N-representability conditions beyond T1 and T2: 5 electrons in 5 orbitals of the thioformyl radical with its C–S bond stretched to 2.05 Å

The thioformyl radical (CHS, SMILES [CH]=S), with its C–S bond stretched from 1.56 to 2.05 Å. It lies in the xy plane. We keep 5 electrons in 5 localized ROHF/6-31G orbitals of the doublet, and freeze the other 18. Filled in the mean field: 1 = σ(C–S), 2 = p(S). Half filled: 3 = sp(C). Empty: 4 = σ*(C–S), 5 = πz*(C–S).

H = Σ h_pq E_pq + ½ Σ (pq|rs)(E_pq E_rs − δ_qr E_ps), where E_pq = a_p†a_q + b_p†b_q, and a and b annihilate up and down electrons. Our bounds are for this finite model, defined by these rounded integrals, with h_pq = h_qp, (pq|rs) = (qp|rs) = (rs|pq) and all others zero. Repulsion integrals under 2 were replaced by their mean field. All energies are in millihartree.
h11 = −2366, h22 = −1705, h33 = −1849, h44 = −1719, h55 = −1861, h12 = 16, h13 = −8, h14 = −113, h23 = −85, h24 = 15, h34 = −18
(11|11) = 572, (11|22) = 327, (11|33) = 461, (11|44) = 455, (11|55) = 471, (22|22) = 441, (22|33) = 264, (22|44) = 379, (22|55) = 276, (33|33) = 549, (33|44) = 367, (33|55) = 470, (44|44) = 456, (44|55) = 382, (55|55) = 514
(12|12) = 16, (13|13) = 62, (14|14) = 107, (15|15) = 58, (23|23) = 32, (24|24) = 22, (25|25) = 6, (34|34) = 36, (35|35) = 32, (45|45) = 21
(11|12) = −7, (11|13) = 5, (11|14) = 106, (11|23) = 40, (11|24) = −13, (11|34) = −16, (22|12) = −4, (22|13) = −32, (22|14) = −50, (22|23) = −45, (22|24) = 14, (22|34) = 32, (33|12) = 8, (33|13) = 65, (33|14) = 96, (33|23) = 68, (33|24) = −19, (33|34) = −49, (44|12) = −10, (44|13) = −26, (44|14) = 16, (44|34) = 9, (55|12) = −3, (55|13) = 29, (55|14) = 100, (55|23) = 49, (55|24) = −15, (55|34) = −38
(12|13) = 18, (12|14) = −4, (12|23) = −3, (12|24) = −11, (12|34) = 8, (13|14) = 19, (13|23) = 19, (14|23) = 40, (14|24) = −13, (14|34) = −37, (15|25) = 2, (15|35) = 20, (15|45) = 26, (23|24) = −3, (23|34) = −23, (24|34) = 5, (25|35) = 5, (35|45) = 3

We want a narrow window on the energy E of the lowest doublet. What should we reach for if even the three-index conditions T1 and T2 aren't enough? The variational 2-RDM (two-electron reduced density matrix) lower bound, or bootstrap, is a semidefinite program. Its unknowns are the one- and two-body moments (expectation values), and it minimizes ⟨H⟩ under conditions that the true state meets. The moments that it finds, the minimizer, need not be those of any state. They can be taken real, and averaged over spin rotations and the changes of orbitals' signs that leave H unchanged. For an open shell, averaging over rotations makes the program smaller but the bound weaker. We start with the sum rules ⟨N⟩ = 5, ⟨E_pq N⟩ = 5⟨E_pq⟩ and ⟨S²⟩ = ¾, and with ⟨O†O⟩ ≥ 0 for every O that removes two electrons (the P condition), adds two (Q) or moves one (G). Once we have added the three-index conditions, we set a target for the gap. At each step we try several further conditions, and keep the cheapest that meets the target, or else the cheapest that gains at least three quarters as much as the best.

For orbital 1, say, n1 = E11, m1 = 2 − n1, q1 = n1 − 1, S1 is its spin, and z1, s1 and d1 project on zero, single and double occupation. A configuration lists the number of electrons in each orbital. The upper bound comes from a trial state, here the lowest doublet eigenvector, at −6376.427. Its main configurations, with their weights rounded down, are 22100 86.0%, 21200 5.9%, 21110 3.9%, 11210 1.1%, 02120 0.62%, 22010 0.58%. Numbers are computed in floating point unless they are called proved. Proved bounds are rounded outwards. Unproved energies and gains can be off by 1 in their last digit, as we round them so that they add up. Working uses the printed numbers, an expectation value given without working uses the unrounded moments, and a 0 may be a small number rounded.

P, Q and G give −6396.378, which leaves a gap of 19.951. We show a few of the moments, rounded, in units of 10⁻³. We mostly pick ones that differ a lot from the trial state's, or that a test below depends on.
moment | meaning | trial state | minimizer
n5 | electrons in πz*(C–S) | 24 | 486
q3 | excess electrons in sp(C) | 58 | −171
z1 | σ(C–S) empty | 11 | 32
m1n4 | holes in σ(C–S) times electrons in σ*(C–S) | 45 | 137
q3n4 | excess electrons in sp(C) times electrons in σ*(C–S) | 4 | −36
S1·S4 | spin correlation of σ(C–S) and σ*(C–S) | −10 | −24
E41 | an electron from σ(C–S) to σ*(C–S) | −74 | −165
Against the trial state, the minimizer changes the terms of H that move no electrons by +76.45. Among the others, it saves most on moving an electron from σ(C–S) to σ*(C–S) (−30.91), then an electron from p(S) to sp(C) (−26.37), then an electron from σ(C–S) to sp(C) (−15.24).

Erdahl's T1 condition is ⟨O†O + OO†⟩ ≥ 0 for any sum O of products of three annihilators. The three-body terms cancel. T2 is like T1, but for products of a creator followed by two annihilators. The negative eigenvalues of the whole T1 matrix, over spin orbitals, add up to −488 in those units, with most weight on products of the orbitals 134 (16%), 145 (11%), 234 (10%) and 255 (8%). Those of T2 add up to −1504, led by 2†14 (7%), 1†13 (6%), 1†15 (5%) and 1†14 (5%).

To find the numbered tests, we scan thousands of simple inequalities at the minimizer, and pick a few that it breaks, favouring short ones with a large estimated gain.

(1) An odd number of electrons in σ(C–S), sp(C) and σ*(C–S) leaves a net spin. With Y = m1 − q3 − n4 and T = S1 + S3 + S4, Y + 2Tz is odd, so its square is at least 1, and averaging over rotations gives 3Y² + 4T² ≥ 3.
⟨Y²⟩ = ⟨1 + m1 + n4 + 2 z1 − s3 + 2 d4 − 2 m1q3 − 2 m1n4 + 2 q3n4⟩ = 1000 + 97 + 119 + 2(32) − 750 + 2(24) − 2(−1) − 2(137) + 2(−36) = 234
⟨T²⟩ = ⟨¾ s1 + ¾ s3 + ¾ s4 + 2 S1·S3 + 2 S1·S4 + 2 S3·S4⟩ = ¾(32) + ¾(750) + ¾(70) + 2(−1) + 2(−24) + 2(−29) = 531
⟨3Y² + 4T² − 3⟩ = 3(234) + 4(531) − 3000 = −174, which is impossible. The trial state gives 149.

(2) W = 2 S1·S4 + S1·S2 vanishes unless σ(C–S) has an unpaired electron. If only orbital 4 has one too, W ≥ −3/2, and if only 2 has, W ≥ −¾. If both have, W is ¾ in the quartet and −¾ ± ½√3 in the doublets. So, rounding down, W ≥ −(13/8) s1.
⟨(13/8) s1 + 2 S1·S4 + S1·S2⟩ = (13/8)(32) + 2(−24) + (−16) = −12, which is impossible. The trial state gives 8.6.

T2′ extends T2 by letting each of its two squares add its own single annihilators, on any of the same orbitals, to O.
Adding all of T1, which costs 875, leaves 9.717. Adding all of T2′ as well, which costs 10455, leaves 1.726.

Step 1. Together they give −6378.153, which leaves a gap of 1.726. We set a target of 0.07. The unit is now 10⁻⁴.
moment | meaning | trial state | minimizer
n5 | electrons in πz*(C–S) | 239 | 1821
q3 | excess electrons in sp(C) | 577 | −206
S2·S5 | spin correlation of p(S) and πz*(C–S) | 0 | −364
E32 | an electron from p(S) to sp(C) | 2423 | 2736
E41 | an electron from σ(C–S) to σ*(C–S) | −738 | −1052
Against the trial state, the minimizer changes the terms of H that move no electrons by +23.57. Among the others, it saves most on moving an electron from p(S) to sp(C) (−8.69), then an electron from σ(C–S) to σ*(C–S) (−8.68), then an electron from σ(C–S) to sp(C) (−3.39).

We can ask that a few orbitals have a positive reduced density matrix, with only the electron numbers and spins that the other orbitals can complete. Its higher moments are new unknowns, shared with any other condition on those orbitals. Three-positivity is ⟨O†O⟩ ≥ 0 for every O with terms of degree one and three, with the three-body moments as new unknowns.
A condition's cost is its number of Lagrange multipliers: one for an equation or inequality, and r(r + 1)/2 for each spin block with r rows, which makes 1000 for P, Q and G. Its least eigenvalue is that of its matrix at the current minimizer, in the moments' units, with a row for each distinct product of operators. Its gain is the rise in the bound when we add it and solve again. A density matrix has a row for each allowed state. Higher moments are chosen to make the least eigenvalue as large as possible, even where kept conditions share them.
To search for good orbitals for a type and size of condition, we find its least eigenvalue on up to 20 sets, and try those where it is lowest.
condition | cost | least eigenvalue | gain
density matrix of {1,3,5} | 103 | −0.15 | 0.003
density matrix of {1,2,3,4} | 750 | −1.9 | 1.584
density matrix of {1,2,3,5} | 750 | −1.1 | 0.670
density matrix of {2,3,4,5} | 750 | −0.46 | 0.091
density matrices of all triples | 1030 | −0.65 | 0.133
three-positivity on {1,2,3,4} | 5732 | −27 | 1.293
We keep the density matrix of {1,2,3,4}, and the gap falls to 0.142.

Step 2. The unit is now 10⁻⁵.
moment | meaning | trial state | minimizer
n5 | electrons in πz*(C–S) | 2385 | 4798
S2·S5 | spin correlation of p(S) and πz*(C–S) | 0 | −565
S3·S5 | spin correlation of sp(C) and πz*(C–S) | 0 | 387
E32 | an electron from p(S) to sp(C) | 24227 | 24734
E41 | an electron from σ(C–S) to σ*(C–S) | −7379 | −7825

The Brillouin conditions are ⟨[H, E_pq]⟩ = 0, which holds in any eigenstate.
condition | cost | least eigenvalue | gain
Brillouin conditions | 10 | – | 0.000
density matrix of {1,3,5} | 103 | −2.3 | 0.018
density matrix of {1,2,3,5} | 750 | −1.8 | 0.108
density matrix of {1,3,4,5} | 750 | −1.7 | 0.125
density matrix of {2,3,4,5} | 750 | −0.31 | 0.056
three-positivity on {1,2,3,4} | 5732 | 1.2 | 0.000
three-positivity on {1,3,4,5} | 5732 | −18 | 0.062
The last addition has raised the gain of the density matrix of {1,3,5} from 0.003 to 0.018. We keep the density matrix of {1,3,4,5}, and the gap falls to 0.017.

These two additions cost 1500, and meet the target. Leaving out each addition in turn would lose 1.382 and 0.125. With our additions but without T2′, the gap would be 0.038. For the member of the multiplet with Sz = S, which S₊ annihilates, instead of the average over rotations, P, Q, G, T1 and T2′ alone would leave 0.141.

For the conditions that we kept, the Lagrange multipliers write H as a constant plus terms with nonnegative expectation values (a sum-of-squares certificate, too long to print). Rounding them and the trial state, checking in exact arithmetic and rounding the result outwards proves −6376.445 ≤ E ≤ −6376.427.
Evaluating the certificate in the trial state shows where the remaining gap is, rounded so as to add up: 0.007 in P, 0.002 in Q, 0.006 in all of T2′, 0.001 in the density matrix of {1,2,3,4} and 0.001 in the density matrix of {1,3,4,5}. The other conditions have under 0.001 each.